When does the well (1 − r)²/(1 + r)⁸ first bind in the s wave? Pointwise and averaged bounds

Take H = −∇² − g v(r) (ħ = 1, mass ½) in the continuum in three dimensions, with v(r) = (1 − r)²/(1 + r)⁸. Bound states with ℓ = 0 appear at g = g₁, g₂, …. Write the radial function at zero energy as f/r, and bound g₁ by iterating from f₀ = 1. Compare the start 1 − 1/(1 + r)², and the case of v multiplied by 1/(1 + r)².

Bounds are rounded outwards (lower ones down, upper ones up), and Temple's parameter ρ is rounded down. Errors and gaps come from the printed numbers.

Let h = Gf be the bounded solution of −h″ = v f with h(0) = 0. G has a positive kernel and eigenvalues 1/gⱼ, so g₁ lies between the extremes of f/Gf for any positive f (Collatz–Wielandt). Put fₙ₊₁ = Gfₙ and y = 1 + r.

v f₀ = 1/y⁶ − 4/y⁷ + 4/y⁸
f₁ = 1/84 − 1/(20y⁴) + 2/(15y⁵) − 2/(21y⁶)
f₀/f₁ has its minimum 1/(1/84) = 84 at r = ∞, and diverges at r = 0.
v f₁ = 1/(84y⁶) − 1/(21y⁷) + 1/(21y⁸) − 1/(20y¹⁰) + 1/(3y¹¹) − 29/(35y¹²) + 32/(35y¹³) − 8/(21y¹⁴)
f₂ = 15577/151351200 − 1/(1680y⁴) + 1/(630y⁵) − 1/(882y⁶) + 1/(1440y⁸) − 1/(270y⁹) + 29/(3850y¹⁰) − 8/(1155y¹¹) + 2/(819y¹²)
f₁/f₂ has its minimum (1/84)/(15577/151351200) = 1801800/15577 ≈ 115.67 at r = ∞, and has its maximum, from the slopes, (11/105)/(37/63063) = 33033/185 ≈ 178.56 at r = 0. Then f₃ and f₄ are found in the same way, but not written out.

G is symmetric, so aᵢ₊ⱼ = ∫₀^∞ v fᵢ fⱼ dr depends only on i + j, and each aₖ/aₖ₊₁ is a Rayleigh quotient above g₁.
a₀ = 1/5 − 2/3 + 4/7 = 11/105 ≈ 0.1047619
a₁ = 1/420 − 1/126 + 1/147 − 1/180 + 1/30 − 29/385 + 8/105 − 8/273 = 37/63063 ≈ 0.0005867149, a₀/a₁ = 33033/185 ≈ 178.5568
a₂ ≈ 4.4084881×10⁻⁶, a₁/a₂ = 188228250/1414319 ≈ 133.0875
a₃ ≈ 3.4206400×10⁻⁸, a₂/a₃ ≈ 128.8790
a₄ ≈ 2.6682109×10⁻¹⁰, a₃/a₄ ≈ 128.1998

Temple's inequality needs a number ρ ≤ g₂. Here Tr G = ∫ r v dr = 1/84 ≈ 0.011905, so g₁ ≤ a₁/a₂ ≤ 133.1 gives g₂ ≥ 1/(1/84 − 1/133.1) ≥ 227. With ρ = 227, g₁ ≥ (ρaₖ₊₁ − aₖ)/(ρaₖ₊₂ − aₖ₊₁) if the numerator is positive, and k = 0 gives about 0.0284224/0.000414012. The row for fₙ gives the extremes of fₙ₋₁/fₙ, and then Temple's lower and Rayleigh's upper bound from the unrounded moments up to a₂ₙ, each pair with its relative gap.

iterate | least ratio | greatest | gap/g₁ | Temple | Rayleigh | gap/g₁
f₁ | 84 | none | open | 68 | 133.1 | 51%
f₂ | 115 | 179 | 50% | 127.31 | 128.20 | 0.70%
f₃ | 125.0 | 133.1 | 6.3% | 128.021 | 128.0521 | 0.024%
f₄ | 127.39 | 128.88 | 1.2% | 128.04539 | 128.04655 | 0.00091%

A validated node count gives 128.046329 < g₁ < 128.046331, and g₂ ≈ 655.7. Measured from the middle of that interval, the last step divided the least ratio's error by 4.6 and Rayleigh's by 26. Knowing g₂ ≥ 655 would raise Temple's bound at f₂ to 128.034, and cut its error from 0.58% to 0.0096%.

Starting instead from f₀ = 1 − 1/(1 + r)²:
v f₀ = 1/y⁶ − 4/y⁷ + 3/y⁸ + 4/y⁹ − 4/y¹⁰
f₁ = 1/252 − 1/(20y⁴) + 2/(15y⁵) − 1/(14y⁶) − 1/(14y⁷) + 1/(18y⁸)
f₀/f₁ has an interior minimum just above 110 at r ≈ 0.056, and has its maximum 1/(1/252) = 252 at r = ∞.
v f₁ = 1/(252y⁶) − 1/(63y⁷) + 1/(63y⁸) − 1/(20y¹⁰) + 1/(3y¹¹) − 169/(210y¹²) + 157/(210y¹³) + 1/(18y¹⁴) − 32/(63y¹⁵) + 2/(9y¹⁶)
f₂ = 1399/50450400 − 1/(5040y⁴) + 1/(1890y⁵) − 1/(2646y⁶) + 1/(1440y⁸) − 1/(270y⁹) + 169/(23100y¹⁰) − 157/(27720y¹¹) − 1/(2808y¹²) + 16/(5733y¹³) − 1/(945y¹⁴)
f₁/f₂ has its minimum, from the slopes, (11/630)/(215/1513512) = 132132/1075 ≈ 122.91 at r = 0, and has its maximum (1/252)/(1399/50450400) = 200200/1399 ≈ 143.10 at r = ∞.
a₀ = 1/5 − 2/3 + 2/7 + 1 − 7/9 − 2/5 + 4/11 = 17/3465 ≈ 0.004906205
a₁ = 1433/38594556 ≈ 0.00003712959, a₀/a₁ = 946764/7165 ≈ 132.1373
a₂ ≈ 2.885575×10⁻⁷, a₁/a₂ ≈ 128.6731
So a₁/a₂ gives g₁ ≤ 128.68, an error of 0.49% instead of 3.9%, and f₁/f₂ lies between 122.9 and 144, a gap of 16% instead of 50%.

For v multiplied by 1/(1 + r)², from f₀ = 1:
v f₀ = 1/y⁸ − 4/y⁹ + 4/y¹⁰
f₁ = 1/126 − 1/(42y⁶) + 1/(14y⁷) − 1/(18y⁸)
f₀/f₁ has its minimum 1/(1/126) = 126 at r = ∞, and diverges at r = 0.
v f₁ = 1/(126y⁸) − 2/(63y⁹) + 2/(63y¹⁰) − 1/(42y¹⁴) + 1/(6y¹⁵) − 55/(126y¹⁶) + 32/(63y¹⁷) − 2/(9y¹⁸)
f₂ = 823/17542980 − 1/(5292y⁶) + 1/(1764y⁷) − 1/(2268y⁸) + 1/(6552y¹²) − 1/(1092y¹³) + 11/(5292y¹⁴) − 2/(945y¹⁵) + 1/(1224y¹⁶)
f₁/f₂ has its minimum (1/126)/(823/17542980) = 139230/823 ≈ 169.17 at r = ∞, and has its maximum, from the slopes, (11/126)/(298/877149) = 153153/596 ≈ 256.97 at r = 0.
a₀ = 1/7 − 1/2 + 4/9 = 11/126 ≈ 0.08730159
a₁ = 1/882 − 1/252 + 2/567 − 1/546 + 1/84 − 11/378 + 2/63 − 2/153 = 298/877149 ≈ 0.0003397370, a₀/a₁ = 153153/596 ≈ 256.9681
a₂ ≈ 1.774014×10⁻⁶, a₁/a₂ ≈ 191.5075
a₃ ≈ 9.565589×10⁻⁹, a₂/a₃ ≈ 185.4579
a₄ ≈ 5.185020×10⁻¹¹, a₃/a₄ ≈ 184.4851
Tr G = 1/126 ≈ 0.0079365 and g₁ ≤ a₁/a₂ ≤ 191.6 allow ρ = 368. Temple's quotient at f₂ is about (1.74612×10⁻⁶)/(9.51529×10⁻⁹), so the moments give 183.50 ≤ g₁ ≤ 184.49, while f₁/f₂ lies between 169 and 257. These gaps are 0.54% and 48% of the node count's g₁ ≈ 184.3.